Bounds from the relative motion of a pair: 8 bosons in a 2D trap at coupling 0.8

In the 2D continuum and in oscillator units, 8 bosons have H = Σ (pᵢ² + rᵢ²)/2 + Σ 0.8/rᵢⱼ, with 28 pairs. Bound the lowest energy E.

Final and intermediate bounds are rounded outwards (lower ones down, upper ones up), with their coefficients rounded in the safe direction. Gaps come from the printed bounds.

1. Hall and Post's identity. Σ pᵢ² = ((Σ pᵢ)² + Σ (pᵢ − pⱼ)²)/8, and the same holds for positions. So H is the centre of mass, at 1, plus 1/4 of a sum over pairs of h = −∇² + r²/4 + 3.2/r.

2. The pair. If φu > 0 and Q = r(h − ε)(φu)/φ ≥ 0, then h ≥ ε at that angular momentum, by Barta's inequality. The polynomial u is the series solution of Q = 0, cut off and rounded down.
ε = 3.16, φ = exp(−0.16r²): Q = −ru″ − (1 − 0.64r²)u′ + (3.2 − 2.52r + 0.1476r³)u.
Then u = 1 + 3.2r gives Q ≥ 7.72r − 6.02r² + 0.147r³ + 0.472r⁴ ≥ r(r − 1.961)²(1.9981 + 0.472r), term by term.
ε = 3.39, φ = exp(−0.235r²): Q = −ru″ − (1 − 0.94r²)u′ + (3.2 − 2.45r + 0.0291r³)u.
Then u = 1 + 3.2r + 1.94r² gives Q ≥ 0.03r + 1.376r² − 1.077r³ + 0.09312r⁴ + 0.05645r⁵ ≥ r²(r − 2.04)²(0.3234 + 0.05645r), term by term.
The first polynomial gives E ≥ 1 + 7·3.16 = 23.12, and the last E ≥ 1 + 7·3.39 = 24.73.

3. A trial state. With all 8 in exp(−r²/2), the relative motion has the oscillator energy 7, half of it kinetic, and Σ⟨1/rᵢⱼ⟩ = 28·√(π/2) ≤ 35.093.

4. The upper bound. Stretching only the relative coordinates by t gives ⟨H⟩ ≤ 1 + 7/(2t²) + 7t²/2 + 28.075/t. At t = 1.66, E ≤ 28.83.

Result: 24.73 ≤ E ≤ 28.83. Relative to the trial energy's rise above the free level, 28.83 − 8 = 20.83, the gaps are 27.4% (first polynomial) and 19.7% (last polynomial). The pair's numerical solution, which guided each ε, would raise 24.73 to 25.00 (uncertified).

Second case. 8 bosons have H = Σ (pᵢ² + rᵢ²)/2 + Σ 1.2/rᵢⱼ, with 28 pairs.

1. Hall and Post's identity. Σ pᵢ² = ((Σ pᵢ)² + Σ (pᵢ − pⱼ)²)/8, and the same holds for positions. So H is the centre of mass, at 1, plus 1/4 of a sum over pairs of h = −∇² + r²/4 + 4.8/r.

2. The pair.
ε = 3.8, φ = exp(−0.115r²): Q = −ru″ − (1 − 0.46r²)u′ + (4.8 − 3.34r + 0.1971r³)u.
Then u = 1 + 4.8r gives Q ≥ 19.7r − 13.9r² + 0.197r³ + 0.946r⁴ ≥ r(r − 2.145)²(4.2553 + 0.946r), term by term.
ε = 4.12, φ = exp(−0.205r²): Q = −ru″ − (1 − 0.82r²)u′ + (4.8 − 3.3r + 0.0819r³)u.
Then u = 1 + 4.8r + 4.9r² gives Q ≥ 0.14r + 11.6r² − 8.06r³ + 0.393r⁴ + 0.401r⁵ ≥ r²(r − 2.283)²(2.2239 + 0.401r), term by term.
ε = 4.229, φ = exp(−0.245r²): Q = −ru″ − (1 − 0.98r²)u′ + (4.8 − 3.249r + 0.0099r³)u.
Then u = 1 + 4.8r + 4.947r² + 1.428r³ gives Q ≥ 0.003r + 0.0024r² + 0.48761r³ − 0.39374r⁴ + 0.048975r⁵ + 0.014137r⁶ ≥ r³(r − 2.11)²(0.1086 + 0.014137r), term by term.
The first polynomial gives E ≥ 1 + 7·3.8 = 27.6, and the last E ≥ 1 + 7·4.229 ≥ 30.60.

3. A trial state. As in the last case.

4. The upper bound. Stretching only the relative coordinates by t gives ⟨H⟩ ≤ 1 + 7/(2t²) + 7t²/2 + 42.112/t. At t = 1.9, E ≤ 36.77.

Result: 30.60 ≤ E ≤ 36.77. Relative to the trial energy's rise above the free level, 36.77 − 8 = 28.77, the gaps are 31.9% (first polynomial) and 21.4% (last polynomial). The pair's numerical solution would raise 30.60 to 30.67 (uncertified).

Third case. 8 bosons have H = Σ (pᵢ² + rᵢ²)/2 + Σ 1.8/rᵢⱼ, with 28 pairs.

1. Hall and Post's identity. Σ pᵢ² = ((Σ pᵢ)² + Σ (pᵢ − pⱼ)²)/8, and the same holds for positions. So H is the centre of mass, at 1, plus 1/4 of a sum over pairs of h = −∇² + r²/4 + 7.2/r.

2. The pair.
ε = 4.7, φ = exp(−0.075r²): Q = −ru″ − (1 − 0.3r²)u′ + (7.2 − 4.4r + 0.2275r³)u.
Then u = 1 + 7.2r gives Q ≥ 47.4r − 29.6r² + 0.227r³ + 1.63r⁴ ≥ r(r − 2.415)²(8.0999 + 1.63r), term by term.
ε = 5.07, φ = exp(−0.175r²): Q = −ru″ − (1 − 0.7r²)u′ + (7.2 − 4.37r + 0.1275r³)u.
Then u = 1 + 7.2r + 11.8r² gives Q ≥ 0.27r + 58.53r² − 34.92r³ + 0.918r⁴ + 1.504r⁵ ≥ r²(r − 2.59)²(8.708 + 1.504r), term by term.
ε = 5.22, φ = exp(−0.22r²): Q = −ru″ − (1 − 0.88r²)u′ + (7.2 − 4.34r + 0.0564r³)u.
Then u = 1 + 7.2r + 11.8r² + 6.67r³ gives Q ≥ 0.3r + 0.018r² + 17.63r³ − 10.94r⁴ + 0.6655r⁵ + 0.3761r⁶ ≥ r³(r − 2.58)²(2.606 + 0.3761r), term by term.
ε = 5.281, φ = exp(−0.245r²): Q = −ru″ − (1 − 0.98r²)u′ + (7.2 − 4.301r + 0.0099r³)u.
Then u = 1 + 7.2r + 11.88r² + 6.847r³ + 1.343r⁴ gives Q ≥ 0.019r + 0.0018r² + 0.00922r³ + 0.42211r⁴ − 0.39408r⁵ + 0.067785r⁶ + 0.013295r⁷ ≥ r⁴(r − 1.88)²(0.1177 + 0.013295r), term by term.
The first polynomial gives E ≥ 1 + 7·4.7 = 33.9, and the last E ≥ 1 + 7·5.281 ≥ 37.96.

3. A trial state. As in the last case.

4. The upper bound. Stretching only the relative coordinates by t gives ⟨H⟩ ≤ 1 + 7/(2t²) + 7t²/2 + 63.168/t. At t = 2.1, E ≤ 47.31.

Result: 37.96 ≤ E ≤ 47.31. Relative to the trial energy's rise above the free level, 47.31 − 8 = 39.31, the gaps are 34.1% (first polynomial) and 23.8% (last polynomial). The pair's numerical solution would raise 37.96 to 38.06 (uncertified).